Kerr modes with hopping on an infinite comb

The a are boson annihilation operators, with no limit on the numbers n = a†a. H is the sum of h over all shifts of the site numbers by multiples of 2. Enclose the ground-state energy per cell, e₀, for
  (a) h = −2a₁†a₁ + a₂†a₂ + 3a₁†²a₁² + 2a₂†²a₂² − (12a₁ + 6a₂ + 2a₂†a₁ + 3a₃†a₁ + h.c.)
  (b) h = a₁†a₁ − 8a₂†a₂ + a₁†²a₁² + 2a₂†²a₂² − (6a₂ + a₂†a₁ + 4a₃†a₁ + h.c.)
  (c) h = −2a₁†a₁ − 4a₂†a₂ + 2a₁†²a₁² + 3a₂†²a₂² − (8a₁ + 12a₂ + 2a₂†a₁ + 4a₃†a₁ + h.c.)
  (d) h = 4a₁†a₁ − 8a₂†a₂ + a₁†²a₁² + 3a₂†²a₂² − (3a₁ + 3a₂ + 4a₂†a₁ + 6a₃†a₁ + h.c.)

Bounds are rounded outwards (lower ones down, upper ones up). Percentages come from the rounded numbers as printed.

(a) With |A|² = A†A, put each term that changes the n's into a square:
  (1/6)|3a₁ − 4a₂|² = (3/2)a₁†a₁ + (8/3)a₂†a₂ − (2a₂†a₁ + h.c.)
  3|a₁ − a₃|² = 3a₁†a₁ + 3a₃†a₃ − (3a₃†a₁ + h.c.)
  (4/5)|−5 + 3a₁|² = 20 + (36/5)a₁†a₁ − (12a₁ + h.c.)
  |−3 + 2a₂|² = 9 + 4a₂†a₂ − (6a₂ + h.c.)
Since a†²a² = n(n − 1), what is left, up to shifts, is −29 and a function of each whole number n:
  3n₁(n₁ − 1) − (167/10)n₁ ≥ −321/10, at n₁ = 3
  2n₂(n₂ − 1) − (17/3)n₂ ≥ −22/3, at n₂ = 2
The squares are nonnegative, so adding all this gives e₀ ≥ −2053/30 ≥ −68.4334.

For an upper bound, take coherent states with α = (1.6, 1.2) in every cell, which replace each a and a† by its α. Then ⟨h⟩ = −2·2.56 + 1.44 + 3·6.5536 + 2·2.0736 − 24·1.6 − 12·1.2 − 4·1.92 − 6·2.56 = −55.712.

Hence −68.4334 ≤ e₀ ≤ −55.712, a gap of 23% of the trial energy's depth below the vacuum (at 0).

(b) Take
  |a₁ − a₂|² = a₁†a₁ + a₂†a₂ − (a₂†a₁ + h.c.)
  4|a₁ − a₃|² = 4a₁†a₁ + 4a₃†a₃ − (4a₃†a₁ + h.c.)
  3|−2 + a₂|² = 12 + 3a₂†a₂ − (6a₂ + h.c.)
What is left, up to shifts, is −12 and
  n₁(n₁ − 1) − 8n₁ ≥ −20, at n₁ = 4
  2n₂(n₂ − 1) − 12n₂ ≥ −24, at n₂ = 3
So e₀ ≥ −56.

For an upper bound, take coherent states with α = (2, 1.8) in every cell. Then ⟨h⟩ = 4 − 8·3.24 + 16 + 2·10.4976 − 12·1.8 − 2·3.6 − 8·4 = −45.7248.

Hence −56 ≤ e₀ ≤ −45.7248, a gap of 22% of the trial energy's depth below the vacuum (at 0).

(c) Take
  2|a₁ − a₂|² = 2a₁†a₁ + 2a₂†a₂ − (2a₂†a₁ + h.c.)
  4|a₁ − a₃|² = 4a₁†a₁ + 4a₃†a₃ − (4a₃†a₁ + h.c.)
  4|−2 + a₁|² = 16 + 4a₁†a₁ − (8a₁ + h.c.)
  (4/5)|−5 + 3a₂|² = 20 + (36/5)a₂†a₂ − (12a₂ + h.c.)
What is left, up to shifts, is −36 and
  2n₁(n₁ − 1) − 16n₁ ≥ −40, at n₁ = 4
  3n₂(n₂ − 1) − (66/5)n₂ ≥ −108/5, at n₂ = 3
So e₀ ≥ −488/5 = −97.6.

For an upper bound, take coherent states with α = (2, 1.5) in every cell. Then ⟨h⟩ = −2·4 − 4·2.25 + 2·16 + 3·5.0625 − 16·2 − 24·1.5 − 4·3 − 8·4 = −81.8125.

Hence −97.6 ≤ e₀ ≤ −81.8125, a gap of 19% of the trial energy's depth below the vacuum (at 0).

(d) Take
  (2/3)|2a₁ − 3a₂|² = (8/3)a₁†a₁ + 6a₂†a₂ − (4a₂†a₁ + h.c.)
  6|a₁ − a₃|² = 6a₁†a₁ + 6a₃†a₃ − (6a₃†a₁ + h.c.)
  (3/10)|−5 + 2a₁|² = 15/2 + (6/5)a₁†a₁ − (3a₁ + h.c.)
  (3/2)|−2 + a₂|² = 6 + (3/2)a₂†a₂ − (3a₂ + h.c.)
What is left, up to shifts, is −27/2 and
  n₁(n₁ − 1) − (178/15)n₁ ≥ −206/5, at n₁ = 6
  3n₂(n₂ − 1) − (31/2)n₂ ≥ −57/2, at n₂ = 3
So e₀ ≥ −416/5 = −83.2.

For an upper bound, take coherent states with α = (2.5, 1.5) in every cell. Then ⟨h⟩ = 4·6.25 − 8·2.25 + 39.0625 + 3·5.0625 − 6·2.5 − 6·1.5 − 8·3.75 − 12·6.25 = −67.75.

Hence −83.2 ≤ e₀ ≤ −67.75, a gap of 23% of the trial energy's depth below the vacuum (at 0).